Anticommutation bounds for Ising bonds with mixed axes in a field on a ring of 9 with third-neighbour bonds

With Pauli matrices X, Y, Z on 9 sites, H is the sum of
XᵢXⱼ on i–j = 1–4, 1–7, 2–5, 2–8, 3–6, 3–9, 4–7, 5–8, 6–9
3ZᵢZⱼ on i–j = 1–2, 1–9, 2–3, 3–4, 4–5, 5–6, 6–7, 7–8, 8–9
−2Zᵢ on every site
Bound its lowest eigenvalue E₀.

Bounds, including those on the stars' eigenvalues, are rounded outwards (lower ones down, upper ones up). Percentages come from the printed bounds.

The 27 terms alone give E₀ ≥ −9×1 − 9×3 − 9×2 = −54. If strings P anticommute in pairs, (Σ cP)² = Σ c². Split H into such groups, and add up their minima:
  X₁X₄ + 3Z₄Z₅ ≥ −√10
  X₁X₇ + 3Z₁Z₂ ≥ −√10
  X₂X₅ + 3Z₅Z₆ ≥ −√10
  X₂X₈ + 3Z₂Z₃ ≥ −√10
  X₃X₆ + 3Z₆Z₇ ≥ −√10
  X₃X₉ + 3Z₃Z₄ ≥ −√10
  X₄X₇ + 3Z₇Z₈ ≥ −√10
  X₅X₈ + 3Z₈Z₉ ≥ −√10
  X₆X₉ + 3Z₁Z₉ ≥ −√10
  the 9 terms left, one by one, ≥ −18
So E₀ ≥ −9×√10 − 9×2 ≥ −46.461.

Halving some terms between two groups does better:
  0.5X₁X₄ + 3Z₃Z₄ ≥ −√9.25
  0.5X₁X₄ − 2Z₄ ≥ −√4.25
  0.5X₁X₇ + 3Z₁Z₂ ≥ −√9.25
  0.5X₁X₇ − 2Z₁ ≥ −√4.25
  0.5X₂X₅ + 3Z₄Z₅ ≥ −√9.25
  0.5X₂X₅ − 2Z₂ ≥ −√4.25
  0.5X₂X₈ + 3Z₇Z₈ ≥ −√9.25
  0.5X₂X₈ − 2Z₈ ≥ −√4.25
  0.5X₃X₆ − 2Z₃ ≥ −√4.25
  0.5X₃X₆ − 2Z₆ ≥ −√4.25
  0.5X₃X₉ + 3Z₂Z₃ ≥ −√9.25
  0.5X₃X₉ + 3Z₈Z₉ ≥ −√9.25
  0.5X₄X₇ + 3Z₆Z₇ ≥ −√9.25
  0.5X₄X₇ − 2Z₇ ≥ −√4.25
  0.5X₅X₈ + 3Z₅Z₆ ≥ −√9.25
  0.5X₅X₈ − 2Z₅ ≥ −√4.25
  0.5X₆X₉ + 3Z₁Z₉ ≥ −√9.25
  0.5X₆X₉ − 2Z₉ ≥ −√4.25
So E₀ ≥ −9×√9.25 − 9×√4.25 ≥ −45.927.

Or split H into stars, each with the field on a site and half of each of its bonds. Their lowest eigenvalues are at least −5.1 for {1…9}, so E₀ ≥ −45.9.

From above, take a stabilizer state with Z₁ = Z₂ = Z₄ = Z₆ = Z₈ = +1 and Z₁Z₉ = Z₂Z₃ = Z₄Z₅ = Z₆Z₇ = −1. Then Z₃Z₄ = Z₂Z₃·Z₂·Z₄ = −1, Z₅Z₆ = Z₄Z₅·Z₄·Z₆ = −1, Z₇Z₈ = Z₆Z₇·Z₆·Z₈ = −1, Z₈Z₉ = Z₁Z₉·Z₁·Z₈ = −1, Z₁Z₂ = Z₁·Z₂ = +1 (frustrated), Z₃ = Z₂Z₃·Z₂ = −1 (frustrated), Z₅ = Z₄Z₅·Z₄ = −1 (frustrated), Z₇ = Z₆Z₇·Z₆ = −1 (frustrated) and Z₉ = Z₁Z₉·Z₁ = −1 (frustrated). The other 9 terms average 0, as each anticommutes with one of these (X₁X₄ with Z₁, X₁X₇ with Z₁, X₂X₅ with Z₂, X₂X₈ with Z₂, X₃X₆ with Z₆, X₃X₉ with Z₁Z₉, X₄X₇ with Z₄, X₅X₈ with Z₈, …). So E₀ ≤ −8×3 − 5×2 + 4×2 + 3 = −23.

Diagonalization certifies −23.46005 ≤ E₀ ≤ −23.46004. Relative to that upper bound, the groups are 95.8% off, the stars 95.7% and the stabilizer state 2.0%. A moment bound minimizes ⟨H⟩ requiring only ⟨O†O⟩ ≥ 0, for O in the span of 1 and:
  the 27 single Paulis (7 moments after symmetry): E₀ ≥ −31.375, 34% off
  the 27 terms, knowing only which anticommute (Lovász): E₀ ≥ −45.892, 95.6% off
  the terms, with their true products (23 moments): E₀ ≥ −26.750, 14% off
  + all strings on a site or bond (64 moments, 0.1 s): E₀ ≥ −24.040, 2.5% off
  + products of touching terms (100 moments, 0.3 s): E₀ ≥ −23.581, 0.52% off
  + products of any two terms (297 moments, 8 s): E₀ ≥ −23.4675, 0.032% off

Uncertified means of each type of term:
term | Lovász | last relaxation | a ground state
XX | −0.196 | −0.100 | −0.098
ZZ | −0.981 | −0.762 | −0.762
Z | 0.981 | 0.111 | 0.111